Gap of an XYZ ferromagnet at its factorizing field on the triangular lattice

Spins ½ sit on the triangular lattice (each site has 6 neighbours). H sums a term h over the bonds: P + (1/2)Q, where P projects on |↑↑⟩ − 2|↓↓⟩ and Q on the singlet. Bound the least nonzero level Δ in the limit of large tori.

All bounds are rounded outwards (lower ones down, upper ones up). The percentage width comes from the printed bounds.

In Pauli matrices, h = 3/8 − (13/40)XX′ + (3/40)YY′ + (1/8)ZZ′ − (3/20)(Z + Z′). The two uniform products of |↑⟩ ± (√2/2)|↓⟩ have zero energy, and overlap by 1/3 per site.

Upper bounds. Call one ground state's spin 0 and the orthogonal spin 1. Then h gives 01 the energy 13/20 and 11 the energy 1/5, with amplitude 3/20 for 01 ↔ 10 and −√2/5 for 01 ↔ 11. Waves of a few flips become orthogonal to both ground states on large tori. One flip spread evenly over all sites costs 6 × 4/5 = 24/5. The normalized uniform waves of one flip and two on bonds have the matrix [[24/5,−2√6/5], [−2√6/5,73/10]], whose lowest level gives Δ ≤ 4.47. The best one-flip Bloch wave found gives Δ ≤ 3.46. Bloch waves of all configurations within 1, 2 moves of one flip (4, 21 per cell, 0.05 s) give 3.38, 3.37, and 97.2% of the best one's weight is on single flips. Allowing up to 5 moves gains nothing in the first 3 digits.

Lower bounds come from H² ≥ γH. In H², products of disjoint bonds are ≥ 0, and adjacent ones obey {h,h′} ≥ −c(h + h′), with c set by the worse parity sector of three spins:
on ↓↑↑, ↑↓↑, ↑↑↓, ↓↓↓: h + h′ = [[9,−5,0,−8], [−5,10,−5,0], [0,−5,9,−8], [−8,0,−8,32]]/20, {h,h′} = [[40,−45,89,−168], [−45,50,−45,80], [89,−45,40,−168], [−168,80,−168,512]]/400, c = 49/180
Also (1/2)h ≤ h² ≤ h. So each bond is left with γ = 1/2 − 10 × 49/180 ≈ −2.2, which proves nothing.

Knabe's argument squares the star of bonds at each site, which counts each adjacent pair once and each h² twice. The star of 6 has gap ≥ 0.583. Then each bond is left with γ = 0.583 + 0.583 − 1, and Δ ≥ 0.166.
The triangles of bonds have gap 19/20. Square each instead, correct the count of h², and pay c for the adjacent pairs left over. Then each bond is left with γ = 2 × 0.95 − 1 − 6 × 49/180 ≈ −0.73, which proves nothing.

A semidefinite program instead splits H² − γH, sharing out its nearby products and each P and Q among clusters so that every cluster's operator is ≥ 0:
clusters added | shapes so far | unknown weights | Δ ≥ | seconds
three connected sites | 3 | 6 | fails (≈ −0.19) | 0.02
a site with its neighbours and all their mutual bonds | 4 | 19 | 2.46 | 0.2
all connected sets of 4 | 11 | 71 | 2.46 | 0.2
all connected sets of 5 | 33 | 377 | 2.68 | 0.8
Without the products of disjoint bonds, the last row would give 1.15.

So 2.68 ≤ Δ ≤ 3.37, a width of 20% of the upper bound.